Squares of spin sums for a Heisenberg magnet on a graph of six sites and nine bonds

Site i has spin sᵢ and spin vector Sᵢ (ħ = 1). Enclose the lowest eigenvalue E₀ of
  (a) H = S₁·S₂ + S₁·S₃ + S₂·S₄ + S₂·S₅ + S₃·S₄ + S₃·S₅ + S₃·S₆ + S₄·S₅ + S₅·S₆, with all spins 5/2
  (b) H = 2S₁·S₂ + 2S₁·S₃ + 2S₂·S₄ + 2S₂·S₅ + S₃·S₄ + 2S₃·S₅ + S₃·S₆ + S₄·S₅ + 2S₅·S₆, with all spins 1
  (c) H = 3S₁·S₂ + 3S₁·S₃ + 3S₂·S₄ + 2S₂·S₅ + 2S₃·S₄ + 2S₃·S₅ + 2S₃·S₆ + 2S₄·S₅ + 3S₅·S₆, with spin 3/2 on sites 1, 2 and 3; 5/2 on sites 4, 5 and 6

Bounds are rounded outwards (lower ones down, upper ones up). Percentages come from the rounded numbers as printed, and those for product states are rounded up.

(a) Each Sᵢ² is a number, so any diagonal may be added to the matrix of couplings. The diagonal (2, 2, 3, 2, 2, 1) makes it positive semidefinite:
  2H + 2S₁² + 2S₂² + 3S₃² + 2S₄² + 2S₅² + S₆² = (S₃ + S₅ + S₆)² + (S₂ + S₄ + S₅)² + (S₁ + S₂)² + (S₁ + S₃)² + (S₃ + S₄)².
So E₀ ≥ −[2·(35/4) + 2·(35/4) + 3·(35/4) + 2·(35/4) + 2·(35/4) + 35/4]/2 = −105/2 = −52.5. Not every square can vanish:
  (S₃ + S₅ + S₆)² ≥ 3/4, as its spin is at least 1/2.
  (S₂ + S₄ + S₅)² ≥ 3/4, as its spin is at least 1/2.
This adds [3/4 + 3/4]/2, and E₀ ≥ −207/4 = −51.75.

For an upper bound, take coherent spins in a plane, with sites 1 to 6 at 0°, 180°, 180°, 330°, 60°, 300°. Each bond gives its coupling times sᵢsⱼ times a cosine. Leaving out any zeros, ⟨H⟩ = (25/4)·(−1) + (25/4)·(−1) + (25/4)·(−√3/2) + (25/4)·(−1/2) + (25/4)·(−√3/2) + (25/4)·(−1/2) + (25/4)·(−1/2) + (25/4)·(−1/2) = −25 − 25√3/4 ≤ −35.8253. For classical vectors of lengths sᵢ the same identity gives H ≥ −75/2, so no product state is more than 4.7% deeper.

To do better, take the state with
  S₁ + S₄ (spin 5) and S₂ + S₃ (spin 5) coupled to spin 0, with scalar product −30
  the singlet S₅·S₆ = −35/4
In a group of sites at its largest spin p, Sᵢ acts as sᵢ/p times the group's spin, and an inner bond gives sᵢsⱼ. A bond between separate factors of the state gives ⟨Sᵢᶻ⟩⟨Sⱼᶻ⟩. This gives ⟨H⟩ = −15/2 − 15/2 − 15/2 − 15/2 − 35/4 = −155/4 = −38.75.

Hence −51.75 ≤ E₀ ≤ −38.75, a gap of 34% of the trial energy's depth below the spectrum's mean (at 0).

(b) The diagonal (4, 6, 4, 2, 5, 1) makes the couplings positive semidefinite:
  2H + 4S₁² + 6S₂² + 4S₃² + 2S₄² + 5S₅² + S₆² = (S₃ + 2S₅ + S₆)² + (2S₂ + S₄ + S₅)² + 2(S₁ + S₂)² + 2(S₁ + S₃)² + (S₃ + S₄)².
So E₀ ≥ −[4·2 + 6·2 + 4·2 + 2·2 + 5·2 + 2]/2 = −22. Also
  (S₃ + 2S₅ + S₆)² ≥ 2. With A = S₃ + S₆ and B = S₅ it equals 2(A + B)² − A² + 2B², which is least when A + B, A and B have the spins 0, 1 and 1.
  (2S₂ + S₄ + S₅)² ≥ 2. With A = S₂ and B = S₄ + S₅ it equals 2(A + B)² + 2A² − B², which is least when the spins are 0, 1 and 1.
This adds [2 + 2]/2, and E₀ ≥ −20.

For an upper bound, take coherent spins in a plane, with sites 1 to 6 at 0°, 180°, 180°, 0°, 0°, 180°. Then ⟨H⟩ = 2·(−1) + 2·(−1) + 2·(−1) + 2·(−1) − 1 + 2·(−1) + 1 + 1 + 2·(−1) = −11. For classical vectors the same identity gives H ≥ −11, so this is a classical ground state.

To do better, take the state with
  S₁ + S₄ + S₅ (spin 3) and S₂ + S₃ + S₆ (spin 3) coupled to spin 0, with scalar product −12
This gives ⟨H⟩ = 2·(−4/3) + 2·(−4/3) + 2·(−4/3) + 2·(−4/3) − 4/3 + 2·(−4/3) + 1 + 1 + 2·(−4/3) = −46/3 ≤ −15.3333.

Hence −20 ≤ E₀ ≤ −15.3333, a gap of 30% of the trial energy's depth below the spectrum's mean (at 0). Numerically (uncertified) E₀ ≈ −15.7795, so the lower bound has 90% of the slack.

(c) The diagonal (6, 13/2, 7, 4, 7/2, 4) makes the couplings positive semidefinite:
  2H + 6S₁² + (13/2)S₂² + 7S₃² + 4S₄² + (7/2)S₅² + 4S₆² = (3/2)(2S₁ + S₂ + S₃)² + (1/4)(2S₃ + 3S₅ + 4S₆)² + (1/4)(3S₂ + 2S₃ + 4S₄ + 2S₅)² + (1/4)(2S₂ − 2S₃ + S₅)² + (1/10)(−4S₂ + 5S₃)² + (3/20)S₂².
So E₀ ≥ −[6·(15/4) + (13/2)·(15/4) + 7·(15/4) + 4·(35/4) + (7/2)·(35/4) + 4·(35/4)]/2 = −695/8 = −86.875. Also
  (2S₁ + S₂ + S₃)² ≥ 3. With A = S₁ and B = S₂ + S₃ it equals 2(A + B)² + 2A² − B², which is least when the spins are 1/2, 3/2 and 2.
  (−4S₂ + 5S₃)² ≥ 255/4. With A = S₂ and B = S₃ it equals −20(A + B)² + 36A² + 45B², which is least when the spins are 3, 3/2 and 3/2.
  S₂² ≥ 15/4, as its spin is at least 3/2.
This adds [(3/2)·3 + (1/10)·(255/4) + (3/20)·(15/4)]/2, and E₀ ≥ −2597/32 ≥ −81.1563.

For an upper bound, take coherent spins in a plane, with sites 1 to 6 at 0°, 180°, 180°, 0°, 180°, 0°. Then ⟨H⟩ = (27/4)·(−1) + (27/4)·(−1) + (45/4)·(−1) + 15/2 + (15/2)·(−1) + 15/2 + (15/2)·(−1) + (25/2)·(−1) + (75/4)·(−1) = −56. For classical vectors the same identity gives H ≥ −463/8, so no product state is more than 3.4% deeper.

To do better, take the state with
  S₁ + S₄ (spin 4) and S₂ + S₃ (spin 3) coupled to spin 1 up, with scalar product −15 and ⟨S₁ᶻ⟩ = 15/16, ⟨S₂ᶻ⟩ = ⟨S₃ᶻ⟩ = −3/4, ⟨S₄ᶻ⟩ = 25/16
  the singlet S₅·S₆ = −35/4
The moments follow from a rule: if spins p and q are coupled to total spin S with Sᶻ = S, the first has the mean z component [S(S+1) + p(p+1) − q(q+1)]/(2S + 2). This gives ⟨H⟩ = 3·(−45/16) + 3·(−45/16) + 3·(−75/16) + 2·(−75/16) + 3·(−35/4) = −1065/16 = −66.5625.

Hence −81.1563 ≤ E₀ ≤ −66.5625, a gap of 22% of the trial energy's depth below the spectrum's mean (at 0). Numerically E₀ ≈ −71.5745, so the lower bound has 66% of the slack.